Temple and Schur bounds for Ni₃Cr₂ as a trigonal bipyramid without equatorial bonds

Sites 1, 2, 3 are Ni²⁺ (s = 1); sites 4, 5 are Cr³⁺ (s = 3/2). H = Σ J Sᵢ·Sⱼ over 6 bonds (model values, cm⁻¹):
J = 14 on 1–5, 3–5
J = 12 on 1–4, 2–4, 2–5, 3–4
Bound E(S), the lowest energy of total spin S, and find the ground state's spin.

Bounds are rounded outwards (lower ones down, upper ones up), and the squared elements w and the terms of Schur's sum are rounded up. Errors and differences come from the printed numbers.

With S(…) summing spins, H is H₀ = 12 S(1,2,3)·S(4,5) plus V = 2 S₁·S₅ + 2 S₃·S₅. If S(1,3), S(1,2,3) and S(4,5) have spins a, b and c, H₀ has Kambe's levels ε = −6 b(b+1) − 6 c(c+1) + 6 S(S+1). Piece by piece,
  2 S₅·S(1,3) ≥ −2×(3/2)×(2 + 1) = −9
So V ≥ −9.

By Weyl, a sector's nth level is at least its nth ε − 9; ρ is this bound for n = 2. Its first Kambe state has ⟨H⟩ = η ≥ E, where each bond of V adds J × projection factors × the dot product of the groups it joins. V's squared elements w to other states follow from 6j symbols, and only nonzero ones are listed. Temple gives E ≥ η − Σw/(ρ − η) if η < ρ. The Schur complement gives E ≥ L if L < ρ and Σ w/(ε − 9 − L) ≤ η − L.

S = 0, 7 multiplets: (a, b, c) = (2, 3, 3) at ε = −144, (1, 2, 2) at −72, (2, 2, 2) at −72, (0, 1, 1) at −24, …
  η = −144 + 2×(1/3)×(1/2)×(−12) + 2×(1/3)×(1/2)×(−12) = −152, and ρ = −81.
  To (2, 2, 2) at −72: w = (2 + 2)²×7/40 = 2.8
  Temple: E ≥ −152 − 2.8/71 ≥ −152.0395.
  Schur: L = −152.0395 works, as 2.8/71.0395 ≤ 0.03942 ≤ 0.0395.

S = 1, 18 multiplets: (a, b, c) = (2, 3, 3) at ε = −132, (1, 2, 3) at −96, (2, 2, 3) at −96, (2, 3, 2) at −96, …
  η = −132 + 2×(1/3)×(1/2)×(−11) + 2×(1/3)×(1/2)×(−11) = −418/3, between −139.333334 and −139.333333, and ρ = −105.
  To (2, 2, 3) at −96: w = (2 + 2)²×1/18 < 0.88889
  To (2, 3, 2) at −96: w = (2 + 2)²×1/9 < 1.7778
  To (2, 2, 2) at −60: w = (2 + 2)²×7/45 < 2.4889
  Temple: E ≥ −139.333334 − 5.15559/34.333333 ≥ −139.4835.
  Schur: L = −139.4461 works, as 0.88889/34.4461 + 1.7778/34.4461 + 2.4889/70.4461 ≤ 0.025806 + 0.051612 + 0.035331 = 0.112749 ≤ 0.112766.

Diagonalization certifies −152.037344 ≤ E(0) ≤ −152.037343. Errors from that upper end, relative to η − E ≈ −152 + 152.037343 = 0.037343, with Schur and Ritz keeping the lowest Kambe states exactly:
  Weyl: ≥ −153 (2578%)
  Temple: ≥ −152.0395 (5.8%)
  1 state: ≥ −152.0395 (5.8%), ≤ −152 (100%)
  3 states: ≥ −152.037345 (<0.01%), ≤ −152.037314 (0.078%)
Second-order perturbation theory, −152 − 2.8/72 ≈ −152.0389, is too low by 4.2% of η − E.

For other spins Weyl gives E(2) ≥ −117 from (2, 3, 3), E(3) ≥ −81 from (2, 3, 3), E(4) ≥ −33 from (2, 3, 3), and no less for the rest. So S = 0 is lowest, by between −139.4461 + 152.037343 = 12.591243 and −139.333333 + 152.037344 = 12.704011 cm⁻¹.